Choosing N-representability conditions beyond P, Q and G: 8 electrons in 8 orbitals of triplet N-methylformamide with its C1–H7 bond stretched to 2.00 Å

Triplet N-methylformamide (C₂H₅NO, SMILES CNC=O, with its heavy atoms numbered from the left), with its C1–H7 bond stretched from 1.09 to 2.00 Å. Bond lengths in Å: C1–N 1.45; C1–H6 1.09. We keep 8 electrons in 8 localized ROHF/cc-pVDZ orbitals of the triplet, and freeze the other 24. Filled in the mean field: 1 = σ(C1–N), 2 = σ(C1–H6), 3 = σ(C1–H7). Half filled: 4 = p(O), 5 = sp(C3). Empty: 6 = σ*(C1–H7), 7 = σ*(C1–H6), 8 = σ*(C1–N).

H = Σ h_pq E_pq + ½ Σ (pq|rs)(E_pq E_rs − δ_qr E_ps), where E_pq = a_p†a_q + b_p†b_q, and a and b annihilate up and down electrons. Our bounds are for this finite model, defined by these rounded integrals, with h_pq = h_qp, (pq|rs) = (qp|rs) = (rs|pq) and all others zero. Repulsion integrals under 15 were replaced by their mean field. All energies are in millihartree.
h11 = −3535, h22 = −3260, h33 = −2409, h44 = −2070, h55 = −1973, h66 = −2413, h77 = −2347, h88 = −2532, h12 = −139, h13 = −38, h14 = −6, h15 = −100, h16 = −32, h17 = −53, h18 = −138, h23 = −59, h24 = 1, h25 = −1, h26 = −42, h27 = −285, h28 = −74, h34 = 16, h35 = −15, h36 = −488, h37 = −46, h38 = −51, h45 = 16, h46 = 3, h47 = −5, h48 = 2, h56 = −32, h57 = 2, h58 = −156, h67 = 5, h68 = 36, h78 = −16
(11|11) = 751, (11|22) = 400, (11|33) = 310, (11|44) = 212, (11|55) = 274, (11|66) = 376, (11|77) = 400, (11|88) = 669, (22|22) = 714, (22|33) = 322, (22|44) = 188, (22|55) = 194, (22|66) = 386, (22|77) = 641, (22|88) = 431, (33|33) = 461, (33|44) = 135, (33|55) = 154, (33|66) = 457, (33|77) = 318, (33|88) = 325, (44|44) = 752, (44|55) = 366, (44|66) = 148, (44|77) = 186, (44|88) = 204, (55|55) = 545, (55|66) = 173, (55|77) = 192, (55|88) = 265, (66|66) = 500, (66|77) = 381, (66|88) = 398, (77|77) = 632, (77|88) = 430, (88|88) = 656
(16|16) = 15, (18|18) = 163, (26|26) = 24, (27|27) = 153, (28|28) = 23, (36|36) = 156, (67|67) = 20, (68|68) = 23, (78|78) = 23
(11|12) = 19, (11|15) = 50, (11|18) = −61, (11|27) = 86, (11|28) = 37, (11|36) = 113, (11|38) = 26, (11|58) = 31, (11|67) = −20, (11|78) = 15, (22|15) = 28, (22|17) = 26, (22|18) = 83, (22|36) = 123, (22|37) = 23, (22|58) = 33, (22|68) = −23, (33|15) = 23, (33|16) = 16, (33|18) = 49, (33|23) = 19, (33|26) = 21, (33|27) = 57, (33|36) = −20, (33|56) = 16, (33|58) = 24, (44|15) = −16, (44|18) = −17, (44|34) = −16, (44|36) = 25, (44|58) = −22, (55|15) = −37, (55|18) = −33, (55|35) = 15, (55|36) = 31, (55|56) = −25, (55|58) = −38, (66|15) = 30, (66|18) = 67, (66|23) = 15, (66|26) = 17, (66|27) = 86, (66|36) = 22, (66|58) = 32, (77|15) = 30, (77|17) = 20, (77|18) = 84, (77|36) = 121, (77|37) = 19, (77|58) = 34, (77|68) = −17, (88|15) = 45, (88|18) = −33, (88|27) = 100, (88|28) = 26, (88|36) = 124, (88|38) = 20, (88|58) = 33, (88|67) = −16
(12|28) = 15, (16|68) = 15, (17|78) = 16, (18|27) = 36, (18|36) = 37, (18|58) = 23, (23|26) = 18, (26|67) = 18, (27|36) = 43, (28|78) = 19, (38|68) = 15

How cheaply can we bound the energy E of the lowest triplet to within 1? The variational 2-RDM (two-electron reduced density matrix) lower bound, or bootstrap, is a semidefinite program. Its unknowns are the one- and two-body moments (expectation values), and it minimizes ⟨H⟩ under conditions that the true state meets. The moments that it finds, the minimizer, need not be those of any state. They can be taken real, and averaged over spin rotations. For an open shell, averaging over rotations makes the program smaller but the bound weaker. We start with the sum rules ⟨N⟩ = 8, ⟨E_pq N⟩ = 8⟨E_pq⟩ and ⟨S²⟩ = 2, and with ⟨O†O⟩ ≥ 0 for every O that removes two electrons (the P condition), adds two (Q) or moves one (G). At each step we try further conditions, going on to larger ones, up to a limit, if none gains much. We shortlist them by their results, and from that list keep the cheapest that meets the target, or else the cheapest that gains at least two thirds as much as the best.

For orbital 1, say, α1 = a1†a1, β1 = b1†b1, α1′ = 1 − α1, n1 = E11, m1 = 2 − n1, S1 is its spin, and z1, s1 and d1 project on zero, single and double occupation. A configuration lists the number of electrons in each orbital. The upper bound comes from a truncated configuration-interaction (CI) trial state, here multireference CISD (up to two electrons moved from 22211000 or 22011200), at −13793.16. Its main configurations, with their weights rounded down, are 22211000 91.4%, 22011200 6.6%, 20211020 0.66%, 02211002 0.57%, 21111110 0.13%, 22111100 0.08%. We build several such states with the help of full CI, which is affordable here, and pick one with a small error. Full CI also guides the search, by showing how much is left to gain. Numbers are computed in floating point unless they are called proved. Proved bounds are rounded outwards. Unproved energies and gains can be off by 1 in their last digit, as we round them so that they add up. Working uses the printed numbers, an expectation value given without working uses the unrounded moments, and a 0 may be a small number rounded.

Step 1. P, Q and G give −13798.97, which leaves a gap of 5.81. We show a few of the moments, rounded, in units of 10⁻⁴. We mostly pick ones that differ a lot from the trial state's, or that a test below depends on.
moment | meaning | trial state | minimizer
z1 | σ(C1–N) empty | 62 | 82
S1·S5 | spin correlation of σ(C1–N) and sp(C3) | 0 | −105
S3·S4 | spin correlation of σ(C1–H7) and p(O) | 1 | 294
S4·S5 | spin correlation of p(O) and sp(C3) | 2498 | 2051
S4·S6 | spin correlation of p(O) and σ*(C1–H7) | 1 | 297
E63² | a pair from σ(C1–H7) to σ*(C1–H7) | −4996 | −5136
E81² | a pair from σ(C1–N) to σ*(C1–N) | −1555 | −1703
Against the trial state, the minimizer changes the terms of H that move no electrons by +12.1. Among the others, it saves most on moving a pair from σ(C1–N) to σ*(C1–N) (−2.4), then a pair from σ(C1–H7) to σ*(C1–H7) (−2.2), then an electron from σ(C1–N) to sp(C3) (−1.7).

Erdahl's T1 condition is ⟨O†O + OO†⟩ ≥ 0 for any sum O of products of three annihilators. The three-body terms cancel. T2 is like T1, but for products of a creator followed by two annihilators. The negative eigenvalues of the whole T1 matrix, over spin orbitals, add up to −4909 in those units, with most weight on products of the orbitals 346 (17%), 356 (10%), 158 (8%) and 168 (5%). Those of T2 add up to −17831, led by 6†46 (5%), 4†36 (5%), 3†34 (5%) and 3†35 (3%).

To find the numbered tests, we scan thousands of simple inequalities at the minimizer, and pick a few that it breaks, favouring short ones with a large estimated gain. For contrast, we sometimes add one that it meets.

(1) The spin of sp(C3) can couple to σ(C1–N) only while that holds one electron, and S1·S5 is −¾ in a singlet and ¼ in a triplet. So S1·S5 ≥ −¾ s1.
⟨¾ s1 + S1·S5⟩ = ¾(24) + (−105) = −87, which is impossible. The trial state gives 16.2. Mixing in 87/103.2 ≈ 84% of the trial state would repair it, so alone it can close at most that much of the gap.

(2) X = α3′ + α4 − α6 takes integer values, so X(X − 1) ≥ 0.
⟨½X(X − 1)⟩ = ⟨α6 + α3′α4 − α3′α6 − α4α6⟩ = 774 + 308 − 750 − 515 = −183, which is impossible. The trial state gives 3.6.

Braces limit O to some orbitals. Three sets in braces give the orbitals for each of O's three factors. Doublet or quartet limits O to that spin. We can ask that a few orbitals have a positive reduced density matrix, with only the electron numbers and spins that the other orbitals can complete. Its higher moments are new unknowns, shared with any other condition on those orbitals.
A condition's cost is its number of Lagrange multipliers: one for an equation or inequality, and r(r + 1)/2 for each spin block with r rows, which makes 6304 for P, Q and G. Its least eigenvalue is that of its matrix at the current minimizer, in the moments' units, with a row for each distinct product of operators. Its gain is the rise in the bound when we add it and solve again. A density matrix has a row for each allowed state. Higher moments are chosen to make the least eigenvalue as large as possible, even where kept conditions share them.
To search for good orbitals for a type of condition, we estimate the gains of many choices, solve with up to three of the most promising, and list the best. Other candidates may just take the orbitals of a numbered test. In all we solve with 12 conditions, and list 8.
condition | cost | least eigenvalue | gain
(1) alone | 1 | – | 0.26
density matrix of {1,5} | 15 | −15 | 0.30
density matrix of {1,5,8} | 105 | −4.0 | 0.86
(2) for every choice of orbitals | 168 | – | 0.61
doublet T1 on {6}{4,5,8}{1,3,5,7} | 276 | −392 | 0.82
quartet T2 on {1,3,5,8} | 300 | −73 | 0.95
quartet T2 on {1,3,5,8}†{1,5,6,8}{3,5,6,8} | 820 | −77 | 1.20
T1 on {1,3,6}{4,5,6}{4,5,8} | 900 | −391 | 1.65
We keep quartet T2 on {1,3,5,8}†{1,5,6,8}{3,5,6,8}, and the gap falls to 4.61.

Step 2.
moment | meaning | trial state | minimizer
d6 | σ*(C1–H7) doubly occupied | 679 | 725
S3·S4 | spin correlation of σ(C1–H7) and p(O) | 1 | 301
S4·S5 | spin correlation of p(O) and sp(C3) | 2498 | 1676
S4·S6 | spin correlation of p(O) and σ*(C1–H7) | 1 | 303
E63² | a pair from σ(C1–H7) to σ*(C1–H7) | −4996 | −5097

The negative eigenvalues of T1 add up to −3865, led by 346 (21%), 356 (10%), 445 (6%) and 267 (5%). Those of T2 add up to −13578, led by 4†36 (6%), 3†34 (6%), 6†46 (6%) and 3†35 (4%).

(3) W = S5·S6 − 3 S4·S6 vanishes unless σ*(C1–H7) has an unpaired electron. If only orbital 5 has one too, W ≥ −¾, and if only 4 has, W ≥ −¾. If both have, W is −½ in the quartet and ½ ± ½√13 in the doublets. So, rounding down, W ≥ −(11/8) s6.
⟨(11/8) s6 + S5·S6 − 3 S4·S6⟩ = (11/8)(60) + 2 − 3(303) = −824.5, which is impossible. The trial state gives 47.

(4) X = β3′ + β4 + α8 − β6 − β8 takes integer values, so X(X − 1) ≥ 0.
⟨½X(X − 1)⟩ = ⟨β6 + β8 + β3′β4 − β3′β6 + β3′α8 − β3′β8 − β4β6 + β4α8 − β4β8 − β6α8 + β6β8 − α8β8⟩ = 755 + 86 + 293 − 736 + 44 − 43 − 501 + 34 − 59 − 41 + 44 − 79 = −203, which is impossible. The trial state gives 11.1.

We solve with 13 conditions, and list 8.
condition | cost | least eigenvalue | gain
(4) alone | 1 | – | 0.26
density matrix of {4,5,6} | 105 | −37 | 0.28
quartet T2 on {2,3,6,7} | 300 | −32 | 0.37
quartet T2 on {2,3,5,6,7}†{2,6,7}{3,6,7} | 465 | −35 | 0.41
T1 on {4,5}{6,8}{1,3,5,6,7} | 802 | −404 | 0.69
density matrix of {3,4,6,8} | 943 | −9.3 | 0.52
density matrix of {3,4,5,6} | 943 | −9.7 | 1.01
doublet T1 on {4,5}{1,3,6}{5,6,7,8} | 946 | −407 | 0.71
We keep T1 on {4,5}{6,8}{1,3,5,6,7}, and the gap falls to 3.92.

Step 3.
moment | meaning | trial state | minimizer
m2m3 | holes in σ(C1–H6) times holes in σ(C1–H7) | 40 | 245
S2·S4 | spin correlation of σ(C1–H6) and p(O) | 0 | 46
S4·S5 | spin correlation of p(O) and sp(C3) | 2498 | 2328
S4·S7 | spin correlation of p(O) and σ*(C1–H6) | 0 | 43
E72² | a pair from σ(C1–H6) to σ*(C1–H6) | −1675 | −1767

The negative eigenvalues of T1 add up to −2568, led by 267 (8%), 346 (5%), 247 (5%) and 257 (4%). Those of T2 add up to −10282, led by 3†27 (3%), 4†36 (2%), 6†46 (2%) and 3†26 (2%).

(5) X = α2′ + α4 + β7 − β2′ − α7 takes integer values, so X(X − 1) ≥ 0.
⟨½X(X − 1)⟩ = ⟨β2′ + α7 − α2′β2′ + α2′α4 − β2′α4 − α2′α7 + β2′α7 + α2′β7 − β2′β7 − α4α7 + α4β7 − α7β7⟩ = 107 + 100 − 95 + 40 − 71 − 98 + 89 + 89 − 98 − 65 + 36 − 84 = −50, which is impossible. The trial state gives 2.5.

(6) While σ*(C1–H6) holds one electron, the other orbitals have spin ½ or 3/2, to make 1 in all. Then S7·S = ½(S² + S7² − (S − S7)²) is 1 or −½. So S7·S ≤ s7.
⟨S7·S⟩ = ⟨¾ s7 + S1·S7 + S2·S7 + S3·S7 + S4·S7 + S5·S7 + S6·S7 + S7·S8⟩ = ¾(32) + (−1) + (−14) + 9 + 43 + 36 + 4 + 0 = 101
⟨s7 − S7·S⟩ = 32 − 101 = −69, which is impossible. The trial state gives 23. So alone it can close at most 69/92 ≈ 75% of the gap.

T2′ extends T2 by letting each of its two squares add its own single annihilators, on any of the same orbitals, to O.
We solve with 20 conditions, and list 12. From a long list like this one we also drop some at random, but never the best of all.
condition | cost | least eigenvalue | gain
(5) alone | 1 | – | 0.04
(6) alone | 1 | – | 0.03
density matrix of {2,4,7} | 105 | −5.5 | 0.06
density matrix of {3,5,6} | 105 | −4.4 | 0.29
T1 on {2,3,6,7} | 220 | −38 | 0.60
quartet T2 on {2,3,6,7} | 300 | −34 | 0.42
quartet T2 on {2,3,6,7}†{1,3,6,7}{2,3,6,7} | 820 | −37 | 0.53
density matrix of {3,4,5,6} | 943 | −3.3 | 0.45
doublet T1 on {2,7}{2,3,5,6}{3,4,6,7} | 990 | −63 | 0.74
doublet T1 on {3,4,7}{2,5,6,7}{3,4,5,6,7} | 1653 | −103 | 0.66
T1 on {1,2,3,6,7,8} | 2695 | −51 | 1.52
T2′ on {2,3,5,6,7}†{2,3}{2,3,6,7} | 2810 | −73 | 0.76
We keep T1 on {1,2,3,6,7,8}, and the gap falls to 2.40.

Step 4.
moment | meaning | trial state | minimizer
z2 | σ(C1–H6) empty | 74 | 81
S2·S4 | spin correlation of σ(C1–H6) and p(O) | 0 | 43
S2·S5 | spin correlation of σ(C1–H6) and sp(C3) | 0 | 40
E63² | a pair from σ(C1–H7) to σ*(C1–H7) | −4996 | −5056
E81² | a pair from σ(C1–N) to σ*(C1–N) | −1555 | −1627
Against the trial state, the minimizer changes the terms of H that move no electrons by +6.00. Among the others, it saves most on moving a pair from σ(C1–N) to σ*(C1–N) (−1.17), then a pair from σ(C1–H7) to σ*(C1–H7) (−0.94), then a pair from σ(C1–H6) to σ*(C1–H6) (−0.85).

The negative eigenvalues of T1 add up to −1434, led by 346 (10%), 247 (8%), 257 (8%) and 455 (6%). Those of T2 add up to −5036, led by 4†36 (5%), 6†46 (4%), 5†36 (3%) and 5†27 (3%).

(7) Let T = S2 + S7, the spin of σ(C1–H6) and σ*(C1–H6), and R = S − T. They must couple to spin 1, so T·S = ½(S² + T² − R²) is 0 if T² = 0, and otherwise has these ranges: T² = ¾, −½ to 1; T² = 2, −1 to 2. So 4 T² − 3 T·S ≥ 0.
⟨T²⟩ = ⟨¾ s2 + ¾ s7 + 2 S2·S7⟩ = ¾(32) + ¾(29) + 2(−19) = 7.75
⟨T·R⟩ = ⟨S1·S2 + S2·S3 + S2·S4 + S2·S5 + S2·S6 + S2·S8 + S1·S7 + S3·S7 + S4·S7 + S5·S7 + S6·S7 + S7·S8⟩ = −4 + (−3) + 43 + 40 + (−1) + 0 + 1 + 1 + 33 + 38 + (−1) + 1 = 148
With T·S = T² + T·R, ⟨4 T² − 3 T·S⟩ = ⟨T² − 3 T·R⟩ = 7.75 − 3(148) ≈ −436, which is impossible. The trial state gives 13.8.

(8) The spin of p(O) can couple to σ(C1–H6) only while that holds one electron. So S2·S4 ≤ ¼ s2.
⟨¼ s2 − S2·S4⟩ = ¼(32) − 43 = −35, which is impossible. The trial state gives 6.

We solve with 18 conditions, and list 12.
condition | cost | least eigenvalue | gain
(7) alone | 1 | – | 0.10
density matrix of {2,4} | 15 | −18 | 0.02
(7) for every choice of orbitals | 28 | – | 0.10
density matrix of {3,5,6} | 105 | −3.5 | 0.25
doublet T1 on {2,4}{4,7}{3,4,5,6} | 325 | −57 | 0.19
density matrix of {2,4,5,7} | 943 | −1.3 | 0.12
T1 on {5,6,7}{1,2,4,6}{4,5,6,8} | 2656 | −61 | 0.33
T2′ on {2,3,5,6,7}†{2,3}{2,3,6,7} | 2810 | −54 | 0.12
T1 on {1,2,4,5,6,7,8} | 6958 | −65 | 0.47
T2′ on {2,4,5,7,8} | 10455 | −56 | 0.16
quartet T2 on {1,2,3,5,6,7}†{1,2,4,6,7,8}{2,3,4,5,6,7,8} | 13203 | −19 | 0.22
all of T1 | 15792 | −104 | 0.91
We keep all of T1, and the gap falls to 1.49.

Step 5.
moment | meaning | trial state | minimizer
m3 | holes in σ(C1–H7) | 1392 | 1423
s5 | sp(C3) singly occupied | 9992 | 9979
m2n8 | holes in σ(C1–H6) times electrons in σ*(C1–N) | 12 | 38
E72² | a pair from σ(C1–H6) to σ*(C1–H6) | −1675 | −1721
E81² | a pair from σ(C1–N) to σ*(C1–N) | −1555 | −1604

The whole T1 matrix has hardly any negative part. The negative eigenvalues of T2 add up to −413, led by 6†36 (13%), 3†36 (7%), 5†36 (7%) and 6†66 (5%).

We solve with 6 conditions, and list 5.
condition | cost | least eigenvalue | gain
density matrix of {1,3,5,6} | 943 | −0.54 | 0.18
T1 on {1,2,4,5,6,7,8} | 6958 | 0.02 | 0.00
quartet T2 on {1,2,4,5,6,7,8}†{1,3,5,6,7,8}{2,3,5,6,7,8} | 10878 | −1.6 | 0.05
quartet T2 | 25200 | −2.1 | 0.08
T2′ on {1,2,3,6,7,8} | 30201 | −13 | 0.37
The last addition has cut the gain of T1 on {1,2,4,5,6,7,8} from 0.47 to 0.00. We keep T2′ on {1,2,3,6,7,8}, and the gap falls to 1.12.

Step 6.
moment | meaning | trial state | minimizer
m3 | holes in σ(C1–H7) | 1392 | 1420
s5 | sp(C3) singly occupied | 9992 | 9980
S5·S6 | spin correlation of sp(C3) and σ*(C1–H7) | −1 | −8
E72² | a pair from σ(C1–H6) to σ*(C1–H6) | −1675 | −1712
E81² | a pair from σ(C1–N) to σ*(C1–N) | −1555 | −1599

The negative eigenvalues of T2 add up to −305, led by 6†36 (12%), 5†36 (8%), 6†66 (6%) and 6†56 (5%).

(9) The spin of σ*(C1–N) can't pair fully with σ(C1–N) and sp(C3) at once. They have spin j ≤ 1, and its product with a spin ½ is at least −(j + 1)/2. So S8·(S1 + S5) ≥ −s8.
⟨s8 + S1·S8 + S5·S8⟩ = 17 + (−12) + (−3) = 2, so it holds. The trial state gives 4.2.

We solve with 3 conditions, and list 2.
condition | cost | least eigenvalue | gain
density matrix of {1,3,5,6} | 943 | −0.45 | 0.17
quartet T2 | 25200 | −1.4 | 0.05
We keep the density matrix of {1,3,5,6}, and the gap falls to 0.95.

These six additions cost 51253, and meet the target. Leaving out each addition in turn would lose 0.01, 0.00, 0.00, 0.52, 0.36 and 0.17. So T1 on {1,2,3,6,7,8}, the costliest that the target can spare, could now be dropped, which would save 2695 and leave a gap of 0.95. For comparison, P, Q and G would leave 1.50 with all of T1 at a cost of 15792, or 0.48 with all of T2′ at a cost of 164856.

For the member of the multiplet with Sz = S, which S₊ annihilates, instead of the average over rotations, P, Q and G alone would cost 18200 and leave an energy gap of 3.07.

For the conditions that we kept, the Lagrange multipliers write H as a constant plus terms with nonnegative expectation values (a sum-of-squares certificate, too long to print). Rounding them and the trial state, checking in exact arithmetic and rounding the result outwards proves −13794.12 ≤ E ≤ −13793.16.
Evaluating the certificate in the trial state shows where the remaining gap is, rounded so as to add up: 0.06 in P, 0.03 in Q, 0.35 in G, 0.04 in quartet T2 on {1,3,5,8}†{1,5,6,8}{3,5,6,8}, 0.17 in all of T1, 0.24 in T2′ on {1,2,3,6,7,8} and 0.06 in the density matrix of {1,3,5,6}. The other conditions have under 0.01 each. Full CI gives −13793.54, so 0.38 of the gap is the trial state's own error.